Stark shift of 3-(trifluoromethyl)thiophene at 1 kV/cm

Treat 3-(trifluoromethyl)thiophene (SMILES FC(F)(F)c1ccsc1) as a rigid rotor with principal axes a, b and c, ignoring nuclear spin. Its calculated dipole (B3LYP/def2-SVPD) is 2.48 D along the a axis and 0.38 D along the b axis. With no angular momentum about the field, a state is a function of the field's direction n = (x, y, z) in the frame (a, b, c). In GHz, with its rounded rotational constants, a coupling of 0.5034 per D·kV/cm and L = −i n×∇ on the unit sphere,

H = 3.15 L_x² + 0.887 L_y² + 0.787 L_z² − 1.25x − 0.19y.

Bound its lowest eigenvalue E, and how well 1 kV/cm orients the dipole. All claims are about this model, not about experiment.

Bounds, including derived ones and any figure marked "at least", are rounded outwards (lower ones down, upper ones up), and the field term's minimum is rounded down. Gaps and percentages come from the printed bounds.

The field term alone gives E ≥ −1.26436. To use the kinetic energy, take Barta's bound E ≥ min Hψ/ψ with ψ = exp(k·n). The linear part of this local energy is (1.674k_x − 1.25)x + (3.937k_y − 0.19)y, when k_z = 0, and the rest is −3.15(n×k)_x² − 0.887(n×k)_y² − 0.787(n×k)_z². Cancelling the linear part, with k ≈ (0.747, 0.0483, 0), proves E ≥ −0.502. The better choice k = (0.58, 0.04, 0) has

Hψ/ψ ≈ −0.27908x − 0.03252y − 0.00126x² + 0.03652xy − 0.26475y² − 0.30343z².

Add 0.3035(x² + y² + z² − 1), which is zero, and complete the squares:

0.3022(x + 0.06041y − 0.4617)² + 0.03765(y − 0.208)² + 7.32×10⁻⁵ z² − 0.36955.

Done in exact fractions, this gives E ≥ −0.3696.

From above, k = (0.67, 0.05, 0) has |⟨n⟩| = coth 2|k| − 1/(2|k|) = 0.401848, with |k| = 0.671863, and energy (0.401848/0.671863)(0.837·0.67² + 1.9685·0.05² − 1.25·0.67 − 0.19·0.05). Hence E ≤ −0.2789.

For a convergent ladder, keep the spherical harmonics up to J, and within the rest replace the field term by its minimum, about −1.26436. That lowers H and leaves only shell J + 1 coupled; higher shells lie above 0.787(J + 2)(J + 3) − 1.26436. At J = 0 the coupled levels solve E = −1.25²/[3(0.410 − E)] − 0.19²/[3(2.673 − E)], the rest of shell 1 lies at 2.773, and the bound is the least of all these.

J | lower | Ritz (upper) | gap/|E| | time
0 | −0.55 | 0 | 196% | 5 ms
1 | −0.284 | −0.270 | 5.0% | 6 ms
2 | −0.280741 | −0.280653 | 0.031% | 8 ms
3 | −0.28073026 | −0.28073006 | 7.1×10⁻⁵% | 6 ms
4 | −0.28073024 | −0.28073023 | 3.6×10⁻⁶% | 7 ms

So the exponentials miss E by 32% from below and 0.65% from above, and the ladder passes them at J = 1 and J = 2. Second-order perturbation theory, −(1.25²/1.674 + 0.19²/3.937)/3 = −0.3142, is too low by at least 0.033. Harmonic libration about the field, with quanta 1.411 and 1.540, gives half their sum less 1.26436, or 0.2111, too high by at least 0.49. Taken alone, the dipole along a gives [−0.27810, −0.27809] and the dipole along b gives [−0.0030549, −0.0030548]; their sum is too low by at least 0.00041.

E is concave in the field, and its slope against the relative field is −√(1.25² + 0.19²)⟨cos⟩, for the angle between dipole and field. At 0.99 and 1.01 kV/cm it is at least −0.275662 and −0.285834, against at most −0.28073 midway. So (−0.275662 + 0.28073)/0.01 ≤ √(1.25² + 0.19²)⟨cos⟩ ≤ (−0.28073 + 0.285834)/0.01, and for 3-(trifluoromethyl)thiophene ⟨cos⟩ lies in [0.4008, 0.4037]. The last Ritz state has ⟨n⟩ = (0.403, 0.028, 0), uncertified, for a dipole along (0.989, 0.15, 0). The next eigenvalue of this H, 1.674 above E without a field, lies in [1.824637, 1.824638] by the last row's matrices, which is 2.10536 to 2.10537 above it.

Gaps and ratios use the printed bounds unless stated. Intermediate decimals and uncertified values are each rounded from full precision. The comparisons with E use the table's best bounds, which are tighter than the worked exponentials'.